Weighted cluster bounds for the t–J–V model on a chain with hexagons and six sites per cell at n = 5/12

Spin-½ electrons move on an infinite one-dimensional lattice with sites A, B, C, D, E and F in each cell, and the operators c are projected so that no site is doubly occupied. Each cell's bonds, with the far end's cell offset in brackets, are of four types:
  α: A–C, A–E, A–B(1), A–F(1)
  β: A–D
  γ: B–E, C–F
  δ: D–D(1)
Coordination numbers are 5 for A, 2 for B, C, E and F, and 3 for D.

  H = Σ_bonds [−t T_ij + V n_i n_j + J(S_i·S_j − (1/4) n_i n_j)],

with T_ij = Σ_σ (c†_iσ c_jσ + h.c.), n_i = n_i↑ + n_i↓ and S_i the spin at i. Here t = 1, V = 0.5 and J = 1. There are n = 5/12 electrons per site, or 5/2 per cell, and e is the ground-state energy per site. How well do clusters of 2 to 10 sites bound e from below?

Bounds are rounded outwards (lower ones down, upper ones up), and levels are rounded down unless marked “about”. Unless stated otherwise, gaps and percentages come from the printed numbers.

Single bonds. Sharing each site's terms equally among its bonds writes H − μ Σ n_i, with μ = −2, as a sum of two-site operators h.
  α, 4 per cell (1 = A, 2 = C): h = −T_12 + S_1·S_2 + 0.25 n_1 n_2 + 0.4 n_1 + n_2. With N = 0 to 2 electrons the lowest levels are 0, 0.7 − 0.1√109 ≥ −0.3441 and 0.9.
  β, 1 per cell (1 = A, 2 = D): h = −T_12 + S_1·S_2 + 0.25 n_1 n_2 + 0.4 n_1 + (2/3) n_2. The levels are 0, 8/15 − (1/15)√229 ≥ −0.4756 and 17/30.
  γ, 2 per cell (1 = B, 2 = E): h = −T_12 + S_1·S_2 + 0.25 n_1 n_2 + (n_1 + n_2). The levels are 0, 0 and 1.5.
  δ, 1 per cell (1 = D, 2 = D): h = −T_12 + S_1·S_2 + 0.25 n_1 n_2 + (2/3)(n_1 + n_2). The levels are 0, −1/3 and 5/6.
A cell has ⟨Σ n_i⟩ = 2.5, so e ≥ [4 × (−0.3441) − 0.4756 + 2 × (0) − 0.3334 − 2 × 2.5]/6 ≥ −1.1976.

Upper bounds come from trial states. Uncorrelated sites, filled at random, have energy 25/432. A Fermi sea with one fixed spin direction on each site (a net spin of 0.21 per site) gives e ≤ −0.6070. Matrix-product states of bond dimension 16, 40 and 100 give e ≤ −0.6538, −0.6736 and −0.6804. A gap is the distance from a lower bound to −0.6804, relative to the energy 25/432 + 0.6804 ≈ 0.7383 gained over the uncorrelated sites.

Anderson's clusters. Averaging a ground state over the lattice's symmetries keeps its energy and gives equivalent terms equal means. The equivalent sites are B ~ C ~ E ~ F. So if a cluster operator h has the same total coefficient, for each type of term, as one cell of H − μ Σ n_i, then 6e − 2.5μ = ⟨h⟩, which is at least the lowest level λ of h over all sectors of particle number and Sᶻ. Each bound has its own best μ, and a cluster's means refer to a mixture of the lowest states of h with the right density. Several clusters (I, II, …) may share h, and then their λ add. In equal sharing, each of them counts once for every symmetric copy that it has per cell. The table gives the lower bound on e when each total is shared equally, and when the shares are optimized. Sites are named by position, so B1 is site B of cell 1.
row | sites | shape | bonds | largest sector | equal weights | optimized | gap | seconds
(a) | A0 C0 D0; A0 B0 E0; A0 D0 D1 | path; path; path | 1α 1β; 1α 1γ; 1β 1δ | 6 | −1.0379 | −0.9916 | 42% | 0.1
(b) | A0 B0 E0; A0 D0 D1 | path; path | 1α 1γ; 1β 1δ | 6 | −1.0379 | −0.9974 | 43% | <0.1
(c) | A0 B0 D0 E0; A0 D0 B1 D1 | path; path | 1α 1β 1γ; 1α 1β 1δ | 12 | −1.0358 | −0.9818 | 41% | 0.1
(d) | A0 B0 D0 E0; D0 A1 D1 D2 | path; star | 1α 1β 1γ; 1β 2δ | 12 | −0.9973 | −0.9604 | 38% | 0.1
(e) | A0 D0 B1 D1 E1 | path | 1α 1β 1γ 1δ | 30 | −0.9858 | −0.9575 | 38% | <0.1
(f) | A0 D0 A1 B1 D1 E1 | 6-ring | 2α 2β 1γ 1δ | 90 | −0.8949 | −0.8949 | 29% | <0.1
(g) | D0 A1 B1 D1 E1 D2 | tree | 1α 1β 1γ 2δ | 90 | −0.9551 | −0.9252 | 33% | 0.1
(h) | A0 D0 A1 B1 C1 D1 E1 | 6-ring, one dangling site | 3α 2β 1γ 1δ | 210 | −0.8854 | −0.8508 | 23% | 0.3
(i) | A0 D0 A1 B1 D1 E1 D2 | 6-ring, one dangling site | 2α 2β 1γ 2δ | 210 | −0.8921 | −0.8836 | 28% | 0.4
(j) | A0 D0 A1 B1 C1 D1 E1 F1 | three 6-rings | 4α 2β 2γ 1δ | 560 | −0.7948 | −0.7948 | 15% | 0.2
(k) | D0 A1 D1 A2 B2 D2 E2 D3 | 6-ring, two dangling sites | 2α 2β 1γ 3δ | 560 | −0.8786 | −0.8761 | 27% | 0.4
(l) | A0 C0 D0 A1 B1 C1 D1 E1 F1 | three 6-rings, one dangling site | 5α 2β 2γ 1δ | 1680 | −0.7982 | −0.7818 | 14% | 1
(m) | A0 D0 A1 B1 C1 D1 E1 F1 D2 | three 6-rings, one dangling site | 4α 2β 2γ 2δ | 1680 | −0.7734 | −0.7612 | 11% | 2
(n) | A0 C0 D0 E0 A1 B1 C1 D1 E1 F1 | three 6-rings, two dangling sites | 6α 2β 2γ 1δ | 4200 | −0.7974 | −0.7654 | 12% | 3
(o) | D0 A1 D1 A2 B2 C2 D2 E2 F2 D3 | three 6-rings, two dangling sites | 4α 2β 2γ 3δ | 4200 | −0.7702 | −0.7578 | 10% | 3
With equal weights (l) and (n) each lose to some smaller cluster. Optimized, (m) with 9 sites beats every equal-weight row.

Number the sites as listed, from 1. Row (b) has bonds α 13, γ 23 in I and β 12, δ 23 in II. Its optimized weights, at μ = −0.96, round to
  h on I = −4 T_13 − 2 T_23 + 4 S_1·S_3 + 2 S_2·S_3 + n_1 n_3 + 0.5 n_2 n_3 + 0.8 n_1 + 0.38 n_2 + 3.46 n_3.
  h on II = −T_12 − T_23 + S_1·S_2 + S_2·S_3 + 0.25 n_1 n_2 + 0.25 n_2 n_3 + 0.16 n_1 + 0.64 n_2 + 0.32 n_3.
With 0, 1, 2, … electrons the lowest levels are about 0.00, −2.596, −2.591, 2.91 on I; 0.00, −0.991, −0.988, 0.62 on II. The proved minima give e ≥ [−2.5959 − 0.9913 − 0.96 × 2.5]/6 ≥ −0.9979. A separate certificate, not shown, has less rounded coefficients, and its own minima over all particle numbers give −0.9974.

Row (e) has bonds α 13, β 12, γ 35, δ 24. Its optimized weights, at μ = −0.74, round to
  h = −4 T_13 − T_12 − 2 T_35 − T_24 + 4 S_1·S_3 + S_1·S_2 + 2 S_3·S_5 + S_2·S_4 + n_1 n_3 + 0.25 n_1 n_2 + 0.5 n_3 n_5 + 0.25 n_2 n_4 + 0.74 n_1 + 2.79 n_3 + 0.17 n_5 + 0.56 n_2 + 0.18 n_4.
The levels are about 0.00, −3.05, −3.896, −3.888, −2.83, 2.39. The proved minimum gives e ≥ [−3.8958 − 0.74 × 2.5]/6 ≥ −0.9577. A separate certificate with less rounded coefficients gives −0.9575.

Row (g) has bonds α 25, β 24, γ 35, δ 14 46. Its optimized weights, at μ = −0.77, round to
  h = −4 T_25 − T_24 − 2 T_35 − (T_14 + T_46)/2 + 4 S_2·S_5 + S_2·S_4 + 2 S_3·S_5 + (S_1·S_4 + S_4·S_6)/2 + n_2 n_5 + 0.25 n_2 n_4 + 0.5 n_3 n_5 + 0.25(n_1 n_4 + n_4 n_6)/2 + 0.77 n_2 + 0.4 n_3 + 2.68 n_5 + 0.06(n_1 + n_6)/2 + 0.71 n_4.
The levels are about 0.00, −3.03, −3.625, −3.628, −3.54, −2.39, 2.77. The proved minimum gives e ≥ [−3.6282 − 0.77 × 2.5]/6 ≥ −0.9256. A separate certificate with less rounded coefficients gives −0.9252.

Row (k) has bonds α 25 47, β 23 46, γ 57, δ 13 36 68. In its certificate, at μ = −0.89, h is the sum over rows of the coefficient times the average of the operators.
operators | equal share | mean at equal shares (uncertified) | optimized coefficient, rounded
T_ij on δ bonds, total −1:
  T_13, T_68 | 2/3 | 0.65 | −0.63
  T_36 | 1/3 | 0.49 | −0.37
S_i·S_j on δ bonds, total 1:
  S_1·S_3, S_6·S_8 | 2/3 | −0.01 | 1.09
  S_3·S_6 | 1/3 | −0.06 | −0.09
n_i n_j on δ bonds, total 0.25:
  n_1 n_3, n_6 n_8 | 2/3 | 0.03 | 0.15
  n_3 n_6 | 1/3 | 0.12 | 0.1
n_i on D, total 0.89:
  n_1, n_8 | 1/2 | 0.33 | 0.36
  n_3, n_6 | 1/2 | 0.41 | 0.53
The terms that leave no choice add −4(T_25 + T_47)/2 − (T_23 + T_46)/2 − 2 T_57 + 4(S_2·S_5 + S_4·S_7)/2 + (n_2 n_5 + n_4 n_7)/2 + (S_2·S_3 + S_4·S_6)/2 + 0.25(n_2 n_3 + n_4 n_6)/2 + 2 S_5·S_7 + 0.5 n_5 n_7 + 0.89(n_2 + n_4)/2 + 3.56(n_5 + n_7)/2.
The levels are about 0.00, −1.97, −2.93, −3.031, −3.032, −2.79, −2.32, −0.54, 3.24. The proved minimum gives e ≥ [−3.0325 − 0.89 × 2.5]/6 ≥ −0.8763. A separate certificate with less rounded coefficients gives −0.8761. Equal weights let ⟨T_13⟩ exceed ⟨T_36⟩ by 0.16, and the optimum brings both to about 0.56.

Reweighting (k) gains 0.0025, or 1.3% of its gap at equal weights. By the unrounded bounds of separate runs, reweighting only S_i·S_j gives 88% of that gain, only n_i n_j gives 81%, only n_i gives 19% and only T_ij gives 17%. Reweighting all but S_i·S_j gives 89%, all but n_i n_j gives over 99%, all but n_i gives 98% and all but T_ij gives 99%.

The gap 0.1957 of (k) splits among the terms of H by the difference of their uncertified means:
term | coefficient per site | mean in the bound | in the best trial state | part of the gap
T_ij on α bonds | −2/3 | 0.8211 | 0.4527 | 0.2456
T_ij on β bonds | −1/6 | 0.2556 | 0.3050 | −0.0082
T_ij on γ bonds | −1/3 | 0.4709 | 0.6791 | −0.0694
n_i n_j on α bonds | 1/6 | 0.0564 | 0.1236 | 0.0112
S_i·S_j on γ bonds | 1/3 | −0.0865 | −0.0097 | 0.0256
n_i n_j on γ bonds | 1/12 | 0.1171 | 0.0399 | −0.0064
S_i·S_j on δ bonds | 1/6 | −0.0201 | −0.0720 | −0.0087
n_i n_j on δ bonds | 1/24 | 0.0428 | 0.1620 | 0.0050
Four smaller terms, not listed, make up 0.0010.

Result: −0.7578 ≤ e ≤ −0.6804, a gap of 10%. The lower bound comes from row (o), by a separate certificate that is not shown. The best mean-field energy found, −0.6070, is too high by 0.0734 to 0.1508.